# Selected configuration interaction with a rigorous bound on everything left out: 4 electrons in 5 orbitals of the molecule CC(=N)O with its C2–N bond stretched to 1.65 Å

The molecule C₂H₅NO (SMILES CC(=N)O, with its heavy atoms numbered from the left), with its C2–N bond stretched from 1.26 to 1.65 Å. Bond lengths in Å: N–H8 1.01. We keep 4 electrons in 5 localized RHF/6-31G* orbitals, and freeze the other 28. Filled in the mean field: 1 = σ(N–H8), 2 = σ(C2–N). Empty: 3 = π*(C2–N), 4 = σ*(C2–N), 5 = σ*(N–H8). The exchange integrals (pq|pq) listed below are rounded up, to keep the repulsion positive.

H = Σ h_pq E_pq + ½ Σ (pq|rs) (E_pq E_rs − δ_qr E_ps), where E_pq = a†_p↑ a_q↑ + a†_p↓ a_q↓. It is defined by these rounded integrals, in units of 5 millihartree, with h_pq = h_qp and (pq|rs) = (qp|rs) = (rs|pq). Any others are zero.
h11 = −479, h22 = −438, h33 = −276, h44 = −311, h55 = −267, h12 = −32, h14 = 13, h15 = −46, h24 = 44, h25 = −6, h45 = 12
(11|11) = 154, (11|22) = 85, (11|33) = 65, (11|44) = 96, (11|55) = 136, (22|22) = 133, (22|33) = 95, (22|44) = 124, (22|55) = 80, (33|33) = 101, (33|44) = 95, (33|55) = 61, (44|44) = 129, (44|55) = 90, (55|55) = 133
(12|12) = 5, (13|13) = 3, (14|14) = 6, (15|15) = 34, (23|23) = 6, (24|24) = 35, (25|25) = 3, (34|34) = 7, (35|35) = 2, (45|45) = 5
(11|12) = 1, (11|14) = −1, (11|15) = 11, (11|24) = −26, (11|25) = 5, (11|45) = 1, (22|12) = 6, (22|14) = −7, (22|15) = 19, (22|24) = 3, (22|25) = −1, (22|45) = −1, (33|12) = 2, (33|14) = −3, (33|15) = 12, (33|24) = 13, (33|25) = −2, (44|12) = 4, (44|14) = −5, (44|15) = 25, (44|24) = −9, (44|25) = −2, (44|45) = 1, (55|14) = 1, (55|15) = 3, (55|24) = −24, (55|25) = 4, (55|45) = 2
(12|14) = −4, (12|15) = 3, (12|24) = −2, (12|25) = 2, (12|45) = −3, (13|34) = −1, (13|35) = 2, (14|15) = −1, (14|25) = −3, (14|45) = 4, (15|24) = −11, (15|25) = −2, (15|45) = 2, (23|34) = 4, (24|25) = −2, (24|45) = −2, (25|45) = −3, (34|35) = −1

Proved bounds are rounded outwards, and the gaps between them come from the printed numbers. Means, estimates and other approximate numbers below are rounded one at a time, so a list of them can miss its exact total in the last digit, and one that shows as zero may just be small.

Let E be the lowest energy of 4 electrons with total spin 0. Diagonalizing H among a few configurations gives an upper bound, and second-order perturbation theory estimates what the others add. The aim is to turn that estimate into a lower bound, without using any matrix element between two of the others. Write n1 = E_11, T12 = E_12 + E_21 and so on.

## A cheap bound that depends only on the occupations

Let δn = n − (2, 2, 0, 0, 0), and let X_pq be δn_p for p = q and T_pq for p < q. Let W = ½ Σ (pq|rs) X_pq X_rs, summed over p ≤ q and r ≤ s. Then H − W is a one-electron operator, which is h plus the mean field's Hartree potential, less its Hartree energy and the self-interaction ½ Σ (pr|rq) E_pq:
H − W = −1304 − 102 δn1 − 93 δn2 − 15.5 δn3 + 38 δn4 + 76.5 δn5 − 20.5 T12 + 0.5 T14 + 3 T15 + 2.5 T24 + 12.5 T45
Completing the square on each T in W leaves a screened repulsion between the δn alone. Rounded, with its diagonal lowered until an exact Cholesky factorization shows that W − W′ is a sum of squares, it is
W′ = 58.5 δn1² + 53 δn2² + 42 δn3² + 49.5 δn4² + 51.5 δn5² + 91 δn1 δn2 + 75 δn1 δn3 + 95 δn1 δn4 + 105 δn1 δn5 + 78 δn2 δn3 + 100 δn2 δn4 + 91 δn2 δn5 + 82 δn3 δn4 + 74 δn3 δn5 + 95 δn4 δn5
Squaring a_p ± a_q and its adjoint shows that ±T_pq is at most n_p + n_q, at most 4 − n_p − n_q, and so at most 2. Bound each T in H − W by the first of these if the mean field puts fewer than two electrons in p and q, by the second if it puts more, and otherwise by 2. Then H ≥ M, where
M = −1316 − 81.5 δn1 − 72.5 δn2 − 15.5 δn3 + 25.5 δn4 + 64 δn5 + W′

From here on, write the occupations in a row, and measure energies from that of the mean-field determinant 22000, which is −1217. M is −99 there, so it is a poor bound by itself. But it is positive for most occupations, and only three of the 45 ways to occupy the orbitals with this spin have M ≤ 0:
22000: −99, 21100: −25, 12100: −7.5

## Completing the square on the coupling

Let P project on some chosen occupations, with all their spin couplings, and Q on the rest. Take an energy L below the M of all the rest, and let D = Q (M − L) Q and C = Q H P. Then
H − L = (D + C)† D⁻¹ (D + C) + Q (H − M) Q + [P (H − L) P − C† D⁻¹ C].
The first two terms are nonnegative, so E ≥ L whenever the small matrix in brackets is. That matrix is second-order perturbation theory, with M in its denominators in place of the true energies. In each round below, the matrix in brackets was checked to be positive in exact arithmetic, and the upper bound, which is the lowest eigenvalue of PHP rounded up, was checked too. We stop if the two bounds differ by less than 1 millihartree plus 12% of the upper bound's size. Start with P as the occupations just listed.

## Round 1

P has three states. The upper bound is 0.00, and the highest L that works is −17.98. The lowest eigenvector x of the matrix in brackets has its main weights of about 1.00 on 22000.
For the main occupations outside P, the table shows the length v of the part of Hx that has them, the mean energy H̄ of that part, and how much it lowers the energy of x in perturbation theory and in the bound. The table has up to ten of them, those for which its last column is largest.

| occupations | v | H̄ | M | v²/(H̄ − L) | v²/(M − L) |
| --- | --- | --- | --- | --- | --- |
| 21010 | 1.41 | 174.0 | 1.5 | 0.01 | 0.10 |
| 20200 | 6.00 | 216.0 | 83 | 0.15 | 0.36 |
| 20020 | 35.00 | 292.0 | 107 | 3.95 | 9.80 |
| 20011 | 2.83 | 354.0 | 161.5 | 0.02 | 0.04 |
| 20002 | 3.00 | 488.0 | 228 | 0.02 | 0.04 |
| 11011 | 19.70 | 384.7 | 152 | 0.96 | 2.28 |
| 11002 | 2.83 | 384.0 | 199.5 | 0.02 | 0.04 |
| 02200 | 3.00 | 391.0 | 135 | 0.02 | 0.06 |
| 02020 | 6.00 | 407.0 | 167 | 0.08 | 0.19 |
| 02002 | 34.00 | 387.0 | 212 | 2.85 | 5.03 |

Summed over everything outside P, with unrounded values, the energy of x is lowered by about 8.11 in perturbation theory and by 17.98 in the bound.
In the table, the difference is largest for 20020, 11011 and 02002, so move those into P.

## Round 2

P has seven states. The upper bound is −7.72, and the highest L that works is −8.99. The lowest eigenvector x of the matrix in brackets has its main weights of about 0.97 on 22000 and 0.02 on 20020.

| occupations | v | H̄ | M | v²/(H̄ − L) | v²/(M − L) |
| --- | --- | --- | --- | --- | --- |
| 21010 | 1.30 | 174.0 | 1.5 | 0.01 | 0.16 |
| 20200 | 5.04 | 216.0 | 83 | 0.11 | 0.28 |
| 20011 | 4.44 | 354.0 | 161.5 | 0.05 | 0.12 |
| 12001 | 2.32 | 220.0 | 51.5 | 0.02 | 0.09 |
| 11020 | 3.37 | 296.0 | 116.5 | 0.04 | 0.09 |
| 11002 | 5.06 | 384.0 | 199.5 | 0.07 | 0.12 |
| 10021 | 2.61 | 509.0 | 257.5 | 0.01 | 0.03 |
| 02200 | 2.78 | 391.0 | 135 | 0.02 | 0.05 |
| 02020 | 5.08 | 407.0 | 167 | 0.06 | 0.15 |
| 00022 | 8.21 | 673.0 | 418 | 0.10 | 0.16 |

Summed over everything outside P, with unrounded values, the energy of x is lowered by about 0.53 in perturbation theory and by 1.32 in the bound.
In the table, the difference is largest for 21010, 20200, 20011, 12001, 11020, 11002, 02200, 02020 and 00022, so move those into P.

## Round 3

P has 16 states. The upper bound is −8.18, and the highest L that works is −8.34. The lowest eigenvector x of the matrix in brackets has its main weights of about 0.98 on 22000.

Summed over everything outside P, with unrounded values, the energy of x is lowered by about 0.07 in perturbation theory and by 0.17 in the bound.
The two bounds are now close, so stop here.

## Result

So −1225.34 ≤ E ≤ −1225.18 is proved for this Hamiltonian. The window is 0.16 wide (about 0.80 millihartree), against the 8.18 by which the upper bound lies below the mean-field determinant. Diagonalizing in floating point gives E ≈ −1225.25, which isn't part of the proof.

# The same method for 4 electrons in 5 orbitals of the molecule CC(=N)O with its C2–N bond stretched to 1.90 Å

The molecule C₂H₅NO (SMILES CC(=N)O, with its heavy atoms numbered from the left), with its C2–N bond stretched from 1.26 to 1.90 Å. Bond lengths in Å: N–H8 1.01. We keep 4 electrons in 5 localized RHF/6-31G* orbitals, and freeze the other 28. Filled in the mean field: 1 = σ(N–H8), 2 = σ(C2–N). Empty: 3 = p(C2), 4 = σ*(C2–N), 5 = σ*(N–H8). The exchange integrals (pq|pq) listed below are rounded up, to keep the repulsion positive.

H = Σ h_pq E_pq + ½ Σ (pq|rs) (E_pq E_rs − δ_qr E_ps), where E_pq = a†_p↑ a_q↑ + a†_p↓ a_q↓. It is defined by these rounded integrals, in millihartree, with h_pq = h_qp and (pq|rs) = (qp|rs) = (rs|pq). Any others are zero.
h11 = −2241, h22 = −1898, h33 = −1249, h44 = −1569, h55 = −1205, h12 = −79, h14 = 50, h15 = −180, h24 = 148, h25 = −23, h45 = 75
(11|11) = 767, (11|22) = 358, (11|33) = 255, (11|44) = 508, (11|55) = 679, (22|22) = 610, (22|33) = 477, (22|44) = 518, (22|55) = 336, (33|33) = 543, (33|44) = 385, (33|55) = 243, (44|44) = 630, (44|55) = 479, (55|55) = 660
(12|12) = 13, (13|13) = 5, (14|14) = 37, (15|15) = 171, (23|23) = 50, (24|24) = 141, (25|25) = 8, (34|34) = 22, (35|35) = 4, (45|45) = 26
(11|12) = −2, (11|14) = 1, (11|15) = 52, (11|24) = −121, (11|25) = 19, (11|45) = 6, (22|12) = 17, (22|14) = −27, (22|15) = 67, (22|24) = 75, (22|25) = −5, (22|45) = −11, (33|12) = 5, (33|14) = −14, (33|15) = 38, (33|24) = 106, (33|25) = −8, (33|45) = −6, (44|12) = 12, (44|14) = −12, (44|15) = 135, (44|24) = −75, (44|45) = 6, (55|12) = −5, (55|14) = 4, (55|15) = 17, (55|24) = −113, (55|25) = 17, (55|45) = 11
(12|14) = −20, (12|15) = 10, (12|24) = −4, (12|25) = 6, (12|45) = −14, (13|23) = −2, (13|34) = −2, (13|35) = 3, (14|15) = −5, (14|24) = −2, (14|25) = −12, (14|45) = 27, (15|24) = −47, (15|25) = −6, (15|45) = 3, (23|34) = 28, (23|35) = −2, (24|25) = −8, (24|45) = −6, (25|45) = −12, (34|35) = −2

Let E be the lowest energy of 4 electrons with total spin 0.

## A cheap bound that depends only on the occupations

Let δn = n − (2, 2, 0, 0, 0), and let X_pq be δn_p for p = q and T_pq for p < q. Let W = ½ Σ (pq|rs) X_pq X_rs, summed over p ≤ q and r ≤ s. Then H − W is a one-electron operator, which is h plus the mean field's Hartree potential, less its Hartree energy and the self-interaction ½ Σ (pr|rq) E_pq:
H − W = −5907 − 487.5 δn1 − 373 δn2 − 97 δn3 + 55 δn4 + 390.5 δn5 − 51.5 T12 + 5 T14 + 5.5 T15 + 58 T24 − 2 T25 + 64 T45
Completing the square on each T in W leaves a screened repulsion between the δn alone. Rounded, with its diagonal lowered until an exact Cholesky factorization shows that W − W′ is a sum of squares, it is
W′ = 253.5 δn1² + 243.5 δn2² + 209 δn3² + 243 δn4² + 209 δn5² + 405 δn1 δn2 + 320 δn1 δn3 + 394 δn1 δn4 + 434 δn1 δn5 + 364 δn2 δn3 + 473 δn2 δn4 + 394 δn2 δn5 + 374 δn3 δn4 + 315 δn3 δn5 + 388 δn4 δn5
Squaring a_p ± a_q and its adjoint shows that ±T_pq is at most n_p + n_q, at most 4 − n_p − n_q, and so at most 2. Bound each T in H − W by the first of these if the mean field puts fewer than two electrons in p and q, by the second if it puts more, and otherwise by 2. Then H ≥ M, where
M = −6048 − 436 δn1 − 321.5 δn2 − 97 δn3 − 9 δn4 + 326.5 δn5 + W′

From here on, write the occupations in a row, and measure energies from that of the mean-field determinant 22000, which is −5495. M is −553 there, so it is a poor bound by itself. But it is positive for most occupations, and only five of the 45 ways to occupy the orbitals with this spin have M ≤ 0:
22000: −553, 21100: −240, 21010: −227, 12100: −71.5, 12010: −23.5

## Completing the square on the coupling

In each round below, the matrix in brackets was checked to be positive in exact arithmetic, and the upper bound, which is the lowest eigenvalue of PHP rounded up, was checked too. Start with P as the occupations just listed.

## Round 1

P has five states. The upper bound is 0.0, and the highest L that works is −141.6. The lowest eigenvector x of the matrix in brackets has its main weights of about 0.96 on 22000 and 0.04 on 21010.

| occupations | v | H̄ | M | v²/(H̄ − L) | v²/(M − L) |
| --- | --- | --- | --- | --- | --- |
| 21001 | 15.4 | 911 | 153.5 | 0.2 | 0.8 |
| 20200 | 40.6 | 835 | 250 | 1.7 | 4.2 |
| 20020 | 181.9 | 1230 | 126 | 24.1 | 123.6 |
| 20011 | 11.0 | 1677 | 487.5 | 0.1 | 0.2 |
| 12001 | 18.0 | 1080 | 238 | 0.3 | 0.9 |
| 11011 | 100.8 | 1691 | 569 | 5.5 | 14.3 |
| 10021 | 17.3 | 2302 | 927 | 0.1 | 0.3 |
| 02020 | 29.9 | 1591 | 711 | 0.5 | 1.0 |
| 02002 | 167.3 | 1887 | 1086 | 13.8 | 22.8 |
| 01012 | 35.5 | 2533 | 1422 | 0.5 | 0.8 |

Summed over everything outside P, with unrounded values, the energy of x is lowered by about 47.0 in perturbation theory and by 169.3 in the bound.
In the table, the difference is largest for 20020, so move that into P.

## Round 2

P has six states. The upper bound is −16.9, and the highest L that works is −62.6. The lowest eigenvector x of the matrix in brackets has its main weights of about 0.98 on 22000.

| occupations | v | H̄ | M | v²/(H̄ − L) | v²/(M − L) |
| --- | --- | --- | --- | --- | --- |
| 20200 | 45.3 | 835 | 250 | 2.3 | 6.6 |
| 20011 | 27.3 | 1677 | 487.5 | 0.4 | 1.4 |
| 11020 | 12.6 | 1093 | 326.5 | 0.1 | 0.4 |
| 11011 | 79.6 | 1675 | 569 | 3.6 | 10.0 |
| 11002 | 8.6 | 1828 | 939.5 | 0.0 | 0.1 |
| 10021 | 15.3 | 2302 | 927 | 0.1 | 0.2 |
| 02020 | 33.9 | 1591 | 711 | 0.7 | 1.5 |
| 02011 | 6.4 | 1599 | 834.5 | 0.0 | 0.0 |
| 02002 | 169.7 | 1887 | 1086 | 14.8 | 25.1 |
| 00022 | 19.9 | 3101 | 1785 | 0.1 | 0.2 |

Summed over everything outside P, with unrounded values, the energy of x is lowered by about 22.3 in perturbation theory and by 45.7 in the bound.
In the table, the difference is largest for 20200, 11011 and 02002, so move those into P.

## Round 3

P has ten states. The upper bound is −37.5, and the highest L that works is −42.5. The lowest eigenvector x of the matrix in brackets has its main weights of about 0.97 on 22000 and 0.02 on 20020.

Summed over everything outside P, with unrounded values, the energy of x is lowered by about 2.3 in perturbation theory and by 5.3 in the bound.
The two bounds are now close, so stop here.

## Result

So −5537.5 ≤ E ≤ −5532.5 is proved for this Hamiltonian. The window is 5.0 millihartree wide, against the 37.5 by which the upper bound lies below the mean-field determinant. Diagonalizing in floating point gives E ≈ −5534.7, which isn't part of the proof.

# The same method for 4 electrons in 5 orbitals of the molecule CC(=N)O with its C2–N bond stretched to 2.70 Å

The molecule C₂H₅NO (SMILES CC(=N)O, with its heavy atoms numbered from the left), with its C2–N bond stretched from 1.26 to 2.70 Å. Its heavy atoms lie in the xy plane. Bond lengths in Å: N–H8 1.01. We keep 4 electrons in 5 localized RHF/6-31G* orbitals, and freeze the other 28. Filled in the mean field: 1 = σ(N–H8), 2 = sp(C2). Empty: 3 = pz(C2), 4 = p(N), 5 = σ*(N–H8). The exchange integrals (pq|pq) listed below are rounded up, to keep the repulsion positive.

H = Σ h_pq E_pq + ½ Σ (pq|rs) (E_pq E_rs − δ_qr E_ps), where E_pq = a†_p↑ a_q↑ + a†_p↓ a_q↓. It is defined by these rounded integrals, in units of 10 millihartree, with h_pq = h_qp and (pq|rs) = (qp|rs) = (rs|pq). Any others are zero.
h11 = −203, h22 = −152, h33 = −111, h44 = −146, h55 = −101, h14 = 2, h15 = −10, h24 = 4, h45 = 2
(11|11) = 78, (11|22) = 22, (11|33) = 17, (11|44) = 57, (11|55) = 68, (22|22) = 64, (22|33) = 52, (22|44) = 28, (22|55) = 21, (33|33) = 58, (33|44) = 21, (33|55) = 16, (44|44) = 70, (44|55) = 53, (55|55) = 66
(12|12) = 1, (14|14) = 5, (15|15) = 18, (23|23) = 7, (24|24) = 4, (25|25) = 1, (34|34) = 1, (45|45) = 3
(11|15) = 5, (11|24) = −6, (22|14) = −1, (22|15) = 2, (22|24) = 8, (22|25) = 1, (33|14) = −1, (33|15) = 1, (33|24) = 7, (33|25) = 1, (44|15) = 15, (44|24) = −7, (55|15) = 2, (55|24) = −5
(12|14) = −1, (14|45) = 3, (15|24) = −2, (23|34) = 1

Let E be the lowest energy of 4 electrons with total spin 0.

## A cheap bound that depends only on the occupations

Let δn = n − (2, 2, 0, 0, 0), and let X_pq be δn_p for p = q and T_pq for p < q. Let W = ½ Σ (pq|rs) X_pq X_rs, summed over p ≤ q and r ≤ s. Then H − W is a one-electron operator, which is h plus the mean field's Hartree potential, less its Hartree energy and the self-interaction ½ Σ (pr|rq) E_pq:
H − W = −517 − 54 δn1 − 18.5 δn2 − 6 δn3 − 17.5 δn4 + 33 δn5 − T15 + 7.5 T24 + 1.5 T25 + 2 T45
Completing the square on each T in W leaves a screened repulsion between the δn alone. Rounded, with its diagonal lowered until an exact Cholesky factorization shows that W − W′ is a sum of squares, it is
W′ = 34 δn1² + 21.5 δn2² + 21 δn3² + 24.5 δn4² + 29.5 δn5² + 33 δn1 δn2 + 27 δn1 δn3 + 45 δn1 δn4 + 61 δn1 δn5 + 34 δn2 δn3 + 38 δn2 δn4 + 31 δn2 δn5 + 30 δn3 δn4 + 25 δn3 δn5 + 45 δn4 δn5
Squaring a_p ± a_q and its adjoint shows that ±T_pq is at most n_p + n_q, at most 4 − n_p − n_q, and so at most 2. Bound each T in H − W by the first of these if the mean field puts fewer than two electrons in p and q, by the second if it puts more, and otherwise by 2. Then H ≥ M, where
M = −537 − 54 δn1 − 18.5 δn2 − 6 δn3 − 19.5 δn4 + 31 δn5 + W′

From here on, write the occupations in a row, and measure energies from that of the mean-field determinant 22000, which is −482. M is −55 there, so it is a poor bound by itself. But it is positive for most occupations, and only seven of the 45 ways to occupy the orbitals with this spin have M ≤ 0:
22000: −55, 21100: −34, 21010: −48, 20110: −26, 20020: −25, 12010: −7, 11020: −1

## Completing the square on the coupling

In each round below, the matrix in brackets was checked to be positive in exact arithmetic, and the upper bound, which is the lowest eigenvalue of PHP rounded up, was checked too. Start with P as the occupations just listed.

## Round 1

P has seven states. The upper bound is −0.20, and the highest L that works is −7.62. The lowest eigenvector x of the matrix in brackets has its main weights of about 1.00 on 22000.

| occupations | v | H̄ | M | v²/(H̄ − L) | v²/(M − L) |
| --- | --- | --- | --- | --- | --- |
| 21001 | 1.32 | 84.0 | 14.5 | 0.02 | 0.08 |
| 20200 | 6.90 | 58.0 | 4 | 0.73 | 4.10 |
| 20002 | 0.92 | 254.0 | 124 | 0.00 | 0.01 |
| 12001 | 1.22 | 108.0 | 32.5 | 0.01 | 0.04 |
| 11011 | 4.59 | 145.8 | 41.5 | 0.14 | 0.43 |
| 10021 | 0.64 | 254.0 | 66.5 | 0.00 | 0.01 |
| 02020 | 4.90 | 124.0 | 68 | 0.18 | 0.32 |
| 02002 | 17.97 | 188.0 | 125 | 1.65 | 2.43 |
| 01012 | 0.85 | 224.0 | 136 | 0.00 | 0.01 |
| 00022 | 0.48 | 330.0 | 163 | 0.00 | 0.00 |

Summed over everything outside P, with unrounded values, the energy of x is lowered by about 2.74 in perturbation theory and by 7.41 in the bound.
In the table, the difference is largest for 20200 and 02002, so move those into P.

## Round 2

P has nine states. The upper bound is −2.68, and the highest L that works is −3.57. The lowest eigenvector x of the matrix in brackets has its main weights of about 0.97 on 22000.

| occupations | v | H̄ | M | v²/(H̄ − L) | v²/(M − L) |
| --- | --- | --- | --- | --- | --- |
| 21001 | 1.25 | 84.0 | 14.5 | 0.02 | 0.09 |
| 20002 | 0.79 | 254.0 | 124 | 0.00 | 0.00 |
| 12001 | 0.58 | 108.0 | 32.5 | 0.00 | 0.01 |
| 11011 | 4.58 | 145.7 | 41.5 | 0.14 | 0.47 |
| 10021 | 0.77 | 254.0 | 66.5 | 0.00 | 0.01 |
| 02020 | 4.52 | 124.0 | 68 | 0.16 | 0.29 |
| 01012 | 1.63 | 224.0 | 136 | 0.01 | 0.02 |
| 00220 | 0.57 | 178.0 | 119 | 0.00 | 0.00 |
| 00202 | 2.69 | 246.0 | 184 | 0.03 | 0.04 |
| 00022 | 0.98 | 330.0 | 163 | 0.00 | 0.01 |

Summed over everything outside P, with unrounded values, the energy of x is lowered by about 0.37 in perturbation theory and by 0.93 in the bound.
In the table, the difference is largest for 21001, 11011 and 02020, so move those into P.

## Round 3

P has 13 states. The upper bound is −2.98, and the highest L that works is −3.10. The lowest eigenvector x of the matrix in brackets has its main weights of about 0.97 on 22000.

Summed over everything outside P, with unrounded values, the energy of x is lowered by about 0.06 in perturbation theory and by 0.12 in the bound.
The two bounds are now close, so stop here.

## Result

So −485.10 ≤ E ≤ −484.98 is proved for this Hamiltonian. The window is 0.12 wide (about 1.2 millihartree), against the 2.98 by which the upper bound lies below the mean-field determinant. Diagonalizing in floating point gives E ≈ −485.04, which isn't part of the proof.